A Peierls distortion of the extended Hubbard model on the triangular necklace at n = 1

Spin-½ electrons move on an infinite one-dimensional lattice with sites A, B and C in each cell. Each cell's bonds, with the far end's cell offset in brackets, are of three types:
  α (in triangles): A–B, A–C, with t = 1, V = 0.5
  β (in triangles): B–C, with t = 1, V = 0.5
  γ (backbone): A–A(1), with t = 0.5, V = 0.25
Coordination numbers are 4 for A, and 2 for B and C.

  H = Σ_bonds [−t T_ij + V q_i q_j] + Σ_sites (U/2) q_i²,

with T_ij = Σ_σ (c†_iσ c_jσ + h.c.) and q_i = n_i − 1. Here U = 4. There is n = 1 electron per site, and e is the ground-state energy per site. A static distortion multiplies t by 1 + u on A–B, and by 1 − u on A–C, at an elastic cost Ku² per site, with |u| ≤ 1. For which K does the minimum of Φ = e(u) + Ku² provably lie at u ≠ 0, and where?

Bounds on e, Φ and |u| are rounded outwards (lower ones down, upper ones up), and the limits on K down. Gaps come from the printed numbers.

Lower bounds come from Anderson's argument. In a symmetry-averaged state equivalent terms have equal means, so one cell of H − μ Σ q_i has the same mean as any cluster operator h with the same total coefficient for each type of term. That mean is at least the lowest level of h over all particle numbers. The equivalent sites are B ~ C. At u ≠ 0 only the symmetries that keep the distortion count, so some types split. The coefficients are optimized on the sites A0 B0 C0 A1, and then on A0 A1 B1 C1 A2 B2 C2 A3, there with T_ij and S_i·S_j allowed on further pairs (S_i the spin at i), in 7 s a point. Sites are named by position, so B1 is site B of cell 1. Upper bounds are from matrix-product states of bond dimension up to 56. The gap between the two is given relative to the energy 0.5242 that the undistorted trial state gains over uncorrelated sites, filled at random so as to minimize just the on-site terms. These have energy 0.

At u = 0, with sites numbered from 1 as listed, the coefficients on four sites, at μ = 1.03, round to
  h = −2(T_12 + T_13)/2 − T_23 − 0.5 T_14 + 1.88 q_1² + 0.12 q_4² + 4(q_2² + q_3²)/2 + (q_1 q_2 + q_1 q_3)/2 + 0.5 q_2 q_3 + 0.25 q_1 q_4 − 0.83 q_1 − 0.2 q_4 − 2.06(q_2 + q_3)/2.
With 0, 1, 2, … electrons the lowest levels are about 10.84, 4.82, 0.08, −1.29, −1.888, −1.889, −1.08, 1.40, 4.66. The proved minimum gives e ≥ −1.8887/3 ≥ −0.6296. A separate certificate, not shown, has less rounded coefficients, and its own minimum over all particle numbers gives −0.6293.

At u = 0.5, the coefficients on four sites, at μ = 0.44, round to
  h = −1.5 T_12 − 0.5 T_13 − T_23 − 0.5 T_14 + 2.17 q_1² − 0.17 q_4² + 2 q_2² + 2 q_3² + 0.5 q_1 q_2 + 0.5 q_1 q_3 + 0.5 q_2 q_3 + 0.25 q_1 q_4 − 0.46 q_1 + 0.02 q_4 − 0.44 q_2 − 0.44 q_3.
The levels are about 9.07, 3.39, −0.89, −2.317, −2.319, −2.314, −0.76, 2.07, 6.43. The proved minimum gives e ≥ −2.3190/3 = −0.7730. A separate certificate with less rounded coefficients gives −0.7729.

The table's other lower bounds, including all those on 8 sites, come from separate certificates that are not shown. Unless stated otherwise, what follows uses the better lower bound in each row.
u | lower bound, 4 sites | lower bound, 8 sites | upper bound | gap
0 | −0.6293 | −0.5380 | −0.5242 | 2.6%
0.1 | −0.6396 | −0.5544 | – | –
0.2 | −0.6633 | −0.5876 | −0.5794 | 1.6%
0.3 | −0.6946 | −0.6276 | −0.6213 | 1.2%
0.4 | −0.7318 | −0.6713 | −0.6662 | 0.97%
0.5 | −0.7729 | −0.7176 | −0.7133 | 0.82%
0.6 | −0.8172 | −0.7661 | −0.7625 | 0.69%
0.8 | −0.9134 | −0.8693 | −0.8666 | 0.52%
1 | −1.0185 | −0.9800 | – | –

The lattice distorts if some trial state has Φ below the lower bound at u = 0:
  u = 0.2: (−0.5380 + 0.5794)/0.2² proves it for K < 1.035
  u = 0.3: (−0.5380 + 0.6213)/0.3² proves it for K < 0.925
  u = 0.4: (−0.5380 + 0.6662)/0.4² proves it for K < 0.801
  u = 0.5: (−0.5380 + 0.7133)/0.5² proves it for K < 0.701
  u = 0.6: (−0.5380 + 0.7625)/0.6² proves it for K < 0.623
  u = 0.8: (−0.5380 + 0.8666)/0.8² proves it for K < 0.513
So u ≠ 0 for every K < 1.035. The bound from four sites would reach K < 0.370. If the trial energy at u = 0 were exact, the limit would be 1.380.

A symmetry reverses u, and e is concave in u since H is linear in it. So between grid points e lies above the chords of the lower bounds. At K = 0.83 the best trial state has Φ ≤ −0.6213 + 0.83 × 0.3² ≤ −0.5466.
range of u | slope of the chord | Φ is at least | verdict
0 to 0.1 | −0.164 | −0.5462 | excluded
0.1 to 0.2 | −0.332 | −0.5544 | possible
0.2 to 0.3 | −0.4 | −0.5558 | possible
0.3 to 0.4 | −0.437 | −0.5529 | possible
0.4 to 0.5 | −0.463 | −0.5385 | excluded
0.5 to 0.6 | −0.485 | −0.5101 | excluded
0.6 to 0.8 | −0.516 | −0.4673 | excluded
0.8 to 1 | −0.5535 | −0.3381 | excluded
Solving for the crossings, and rounding outwards, leaves 0.1 ≤ |u| ≤ 0.36.

At K = 0.57, u = 0.4 gives Φ ≤ −0.5750, which leaves 0.28 ≤ |u| ≤ 0.51. At K = 2, u = 0 gives Φ ≤ −0.5242, which leaves |u| ≤ 0.16. At K = 5, u = 0 gives Φ ≤ −0.5242, which leaves |u| ≤ 0.08.